15 free fermions in an octomino

· · A · ·
B C D E F
· G H · ·

A to H are unit squares. Spinless fermions fill the lowest 15 levels λₙ of the continuum −∇² in their union, which has hard walls. Bound each level and the total energy. Which level is sin πx sin πy?

Bounds are rounded outwards (lower ones down, upper ones up). Gaps and percentages come from the printed bounds.

With area 8, the Li–Yau bound on the sum is 2π×15²/8 ≥ 176.7. Cutting the region into rectangles, and freeing each side that isn't entirely wall, lowers every level. A rectangle's levels are π² times the sum of (half-waves/length)² along x and y:

piece | size | hard on | levels/π²
A | 1×1 | left, right, top | 1 + (1/2)² = 5/4; too high: 1 + (3/2)² = 13/4
B | 1×1 | left, bottom, top | (1/2)² + 1 = 5/4; too high: (3/2)² + 1 = 13/4
CDGH | 2×2 | bottom | 0 + (1/4)² = 1/16; (1/2)² + (1/4)² = 5/16; 0 + (3/4)² = 9/16; (1/2)² + (3/4)² = 13/16; 1 + (1/4)² = 17/16; 0 + (5/4)² = 25/16; 1 + (3/4)² = 25/16; (1/2)² + (5/4)² = 29/16; (3/2)² + (1/4)² = 37/16; 1 + (5/4)² = 41/16; too high: (3/2)² + (3/4)² = 45/16
EF | 2×1 | right, bottom, top | (1/4)² + 1 = 17/16; (3/4)² + 1 = 25/16; (5/4)² + 1 = 41/16; too high: (1/4)² + 2² = 65/16

Hard partitions raise every level:

piece | size | levels/π²
A, B | 1×1 | 1 + 1 = 2; too high: 1 + 2² = 5
CDGH | 2×2 | (1/2)² + (1/2)² = 1/2; (1/2)² + 1 = 5/4; 1 + (1/2)² = 5/4; 1 + 1 = 2; (1/2)² + (3/2)² = 5/2; (3/2)² + (1/2)² = 5/2; 1 + (3/2)² = 13/4; (3/2)² + 1 = 13/4; (1/2)² + 2² = 17/4; 2² + (1/2)² = 17/4; too high: (3/2)² + (3/2)² = 9/2
EF | 2×1 | (1/2)² + 1 = 5/4; 1 + 1 = 2; (3/2)² + 1 = 13/4; (1/2)² + 2² = 17/4; too high: 1 + 2² = 5

Crouzeix–Raviart levels μₙ on triangles of diameter at most h give 1/λₙ ≤ 1/μₙ + (0.1893h)² (Liu). This proves λ₁₇ ≥ 39.1, which lets the Lehmann–Goerisch method turn 16 piecewise polynomial Ritz functions into lower bounds. Level by level, there are four lower bounds and two upper ones:

n | ≥ cut | ≥ enclosing 5×3 box | ≥ Liu | ≥ Lehmann | ≤ Ritz | ≤ partitioned
1 | 0.61 | 1.49 | 4.13 | 4.1718 | 4.1719 | 4.94
2 | 3.08 | 2.67 | 8.36 | 8.4553 | 8.4555 | 12.34
3 | 5.55 | 4.64 | 10.38 | 10.4690 | 10.4691 | 12.34
4 | 8.01 | 4.78 | 11.79 | 11.8633 | 11.8634 | 12.34
5 | 10.48 | 5.96 | 14.31 | 14.4199 | 14.4200 | 19.74
6 | 10.48 | 7.41 | 14.98 | 15.0919 | 15.0921 | 19.74
7 | 12.33 | 7.93 | 16.06 | 16.1829 | 16.1830 | 19.74
8 | 12.33 | 10.26 | 19.60 | 19.7392 | 19.7393 | 19.74
9 | 15.42 | 10.70 | 21.55 | 21.7858 | 21.7859 | 24.68
10 | 15.42 | 10.96 | 22.82 | 23.0948 | 23.0950 | 24.68
11 | 15.42 | 11.44 | 26.29 | 26.6074 | 26.6078 | 32.08
12 | 17.88 | 13.42 | 27.83 | 28.2053 | 28.2057 | 32.08
13 | 22.82 | 14.25 | 28.66 | 28.9940 | 28.9946 | 32.08
14 | 25.29 | 15.30 | 33.06 | 33.5552 | 33.5572 | 41.95
15 | 25.29 | 16.18 | 34.44 | 35.0006 | 35.0028 | 41.95

Below, bracketing sums the cut and partitioned columns, and the finer Liu row and the last row sum theirs. The other rows are separate runs. Rows with a polynomial degree use Lehmann–Goerisch and Ritz, on meshes that are plain or graded towards the re-entrant corners. Liu's totals are compared with the last upper bound.

method | size | total ≥ | total ≤ | gap/upper | time
bracketing | 4 and 4 pieces | 200 | 351 | 43% | –
Liu, h = 0.35 | 352 edges | 255.8 | – | 14% | 50 ms
Liu, h = 0.088 | 6016 edges | 294.2 | – | 1.2% | 0.7 s
degree 2 | 97 functions | no bound, as Ritz value 16 is 41.89 | 315.7 | – | 7 ms
degree 3 | 241 functions | 285 | 299 | 4.7% | 30 ms
degree 3, graded | 649 functions | 294.1 | 298.3 | 1.4% | 60 ms
degree 5, graded | 3041 functions | 297.6364 | 297.6433 | 0.0023% | 0.2 s

The function sin πx sin πy vanishes on every grid line, so 2π² = 19.739… is an exact level. Only the enclosure of λ₈ contains it, so it is that level, and simple. It has 8 nodal domains, which is all that Courant's theorem allows.